Ground-state bootstrap of a loop of three Josephson junctions

Superconducting islands 1 and 2 and the ground, 0, are joined by the junctions 1–0 (area 0.75), 1–2 and 2–0 (area 2). A junction of the default area, 1, has capacitance C and Josephson energy 6, in units of e²/2C. A further capacitance C joins 1–2. H = 4nᵀc⁻¹n + V, where c is the capacitance matrix in units of C, nⱼ = −i ∂/∂φⱼ counts Cooper pairs, with no cut-off, and
  V = −4.5 cos φ₁ − 12 cos φ₂ − 6 cos(φ₁ − φ₂).
Bound the ground energy E₀ on both sides.

Bounds, including derived ones, are rounded outwards (lower ones down, upper ones up). Gaps and growth factors come from the printed numbers.

Here c = [2.75, −2; −2, 4], so the charging energy is (16n₁² + 16n₁n₂ + 11n₂²)/7. The ground state is invariant under (φ₁, φ₂) → (−φ₁, −φ₂). For an angle θ, write i[H, θ] = 2κm with [θ, m] = i, and V′ = i[m, V]. The stationarity of m sin tθ is the recursion 2κt⟨m cos tθ m⟩ = ⟨V′ sin tθ⟩ − ½κt³⟨cos tθ⟩. For instance, at t = 1:
  θ = φ₁: κ = 16/7, m = n₁ + 0.5n₂, V′ = 4.5 sin φ₁ + 6 sin φ₂ + 3 sin(φ₁ − φ₂)
    ⟨m cos θ m⟩ = (63 − 32⟨cos φ₁⟩ + 42⟨cos φ₂⟩ − 63⟨cos 2φ₁⟩ − 84⟨cos(φ₁ + φ₂)⟩ + 84⟨cos(φ₁ − φ₂)⟩ − 42⟨cos(2φ₁ − φ₂)⟩)/128
  θ = φ₁ − φ₂: κ = 11/7, m = (8n₁ − 3n₂)/11, V′ = (36 sin φ₁ − 36 sin φ₂ + 66 sin(φ₁ − φ₂))/11
    ⟨m cos θ m⟩ = (462 + 252⟨cos φ₁⟩ + 252⟨cos φ₂⟩ − 121⟨cos(φ₁ − φ₂)⟩ − 252⟨cos(2φ₁ − φ₂)⟩ − 252⟨cos(φ₁ − 2φ₂)⟩ − 462⟨cos(2φ₁ − 2φ₂)⟩)/484
  θ = φ₂: κ = 11/7, m = (8n₁ + 11n₂)/11, V′ = (36 sin φ₁ + 132 sin φ₂ − 18 sin(φ₁ − φ₂))/11
    ⟨m cos θ m⟩ = (924 + 126⟨cos φ₁⟩ − 121⟨cos φ₂⟩ − 252⟨cos(φ₁ + φ₂)⟩ + 252⟨cos(φ₁ − φ₂)⟩ − 924⟨cos 2φ₂⟩ − 126⟨cos(φ₁ − 2φ₂)⟩)/484

For a real periodic F, H is the local energy ε = (H exp F)/exp F plus a positive form in the operators ∂ⱼ − ∂ⱼF. Take
  F = 0.6 cos φ₁ + 1.7 cos φ₂ + 1.2 cos(φ₁ − φ₂)
  ∂₁F = −0.6 sin φ₁ − 1.2 sin(φ₁ − φ₂)
  ∂₂F = −1.7 sin φ₂ + 1.2 sin(φ₁ − φ₂)
  ε = (−5339 − 5604 cos φ₁ − 14212 cos φ₂ + 576 cos 2φ₁ + 1632 cos(φ₁ + φ₂) − 7392 cos(φ₁ − φ₂) + 3179 cos 2φ₂ + 1152 cos(2φ₁ − φ₂) + 1224 cos(φ₁ − 2φ₂) + 1584 cos(2φ₁ − 2φ₂))/1400
A sum of squares proves ε ≥ −16.97, so E₀ ≥ −16.97. With more harmonics,
  F = 0.65 cos φ₁ + 2.17 cos φ₂ − 0.02 cos(φ₁ + φ₂) + 1.49 cos(φ₁ − φ₂) − 0.11 cos 2φ₂ − 0.09 cos(2φ₁ − 2φ₂)
  ε = (−838850 − 599506 cos φ₁ − 1246292 cos φ₂ + 62244 cos 2φ₁ + 228148 cos(φ₁ + φ₂) − 680548 cos(φ₁ − φ₂) + 424159 cos 2φ₂ − 6240 cos(2φ₁ + φ₂) + 178396 cos(2φ₁ − φ₂) − 39372 cos(φ₁ + 2φ₂) + 235598 cos(φ₁ − 2φ₂) − 105028 cos 3φ₂ + 360 cos(3φ₁ − φ₂) + 172 cos(2φ₁ + 2φ₂) + 165011 cos(2φ₁ − 2φ₂) + 1672 cos(φ₁ + 3φ₂) − 20028 cos(φ₁ − 3φ₂) + 5324 cos 4φ₂ − 18720 cos(3φ₁ − 2φ₂) − 23436 cos(2φ₁ − 3φ₂) − 59004 cos(3φ₁ − 3φ₂) + 2376 cos(2φ₁ − 4φ₂) + 3564 cos(4φ₁ − 4φ₂))/140000
Now ε ≥ −16.85, so E₀ ≥ −16.85.

At level L, an operator O combines products of up to L of V's exponentials, and of up to L − 1 with one nⱼ. Every state has ⟨O†O⟩ ≥ 0, and the ground state is stationary and has ⟨O†[H, O]⟩ ≥ 0 too. The least and greatest ⟨H⟩ that they allow bound E₀, by exactly checked semidefinite duals. The gap is from the lower bound to the best trial energy, relative to the zero-point energy, E₀ − min V ≈ 5.94.

L | operators | lower, from ⟨O†O⟩ alone | lower | upper | gap | seconds
1 | 9 | −16.92 | −16.88 | none | 0.053 | 0.07
2 | 33 | −16.574 | −16.5652 | −15.78 | 3.5×10⁻⁴ | 0.3
3 | 75 | −16.56402 | −16.563172 | −16.549 | 8.9×10⁻⁶ | 4

Trial states give E₀ ≤ −15.63 (a product state) and E₀ ≤ −16.563119 (all |nⱼ| ≤ 15). With constraints left out at level 2:

restriction | lower | distance from the best trial energy grows by
only multiples of one term's angle | −16.5657 | ×1.2
⟨O†[H, O]⟩ ≥ 0 only at level 1, stationarity kept | −16.5731 | ×4.8
no product of two exponentials | −16.579 | ×7.6
no new operator uses φ₁ − φ₂ | −16.5680 | ×2.3
no new operator uses φ₂ | −16.5700 | ×3.3

The constraints bound other means too. The last two columns are uncertified.

mean of | certified at level 2, with ⟨H⟩ ≤ the trial energy | an optimum of ⟨O†O⟩ ≥ 0 at level 1 | product state
cos φ₁ | [0.81982, 0.82042] | 0.82 | 0.83
cos(φ₁ − φ₂) | [0.85339, 0.85399] | 0.85 | 0.74
cos φ₂ | [0.88329, 0.88358] | 0.88 | 0.89
n₁² | [0.8652, 0.8686] | 0.75 | 0.67
n₁n₂ | [−0.5757, −0.5731] | −0.50 | 0 within 10⁻⁴
n₂² | [1.3877, 1.3903] | 1.23 | 1.10

O = −0.3 sin φ₁ + 0.2 sin φ₂ − sin(φ₁ − φ₂) has zero mean, ⟨O[H, O]⟩ ≤ 1.928 and ⟨O²⟩ ≥ 0.374, so E₁ − E₀ ≤ 5.156 (diagonalization gives 4.953). With a flux phase of π/2 on junction 1–2 instead, level 2 and a trial state put E₀ in [−14.4651, −14.4632], higher by at least 2.09. With a flux phase of π on junction 1–2 instead, level 2 and a trial state put E₀ in [−10.1265, −10.1216], higher by at least 6.43. The harmonic approximation min V + ½Σω, with min V ≈ −22.5 and ω ≈ 5.40, 6.93, gives −16.335, which is provably too high.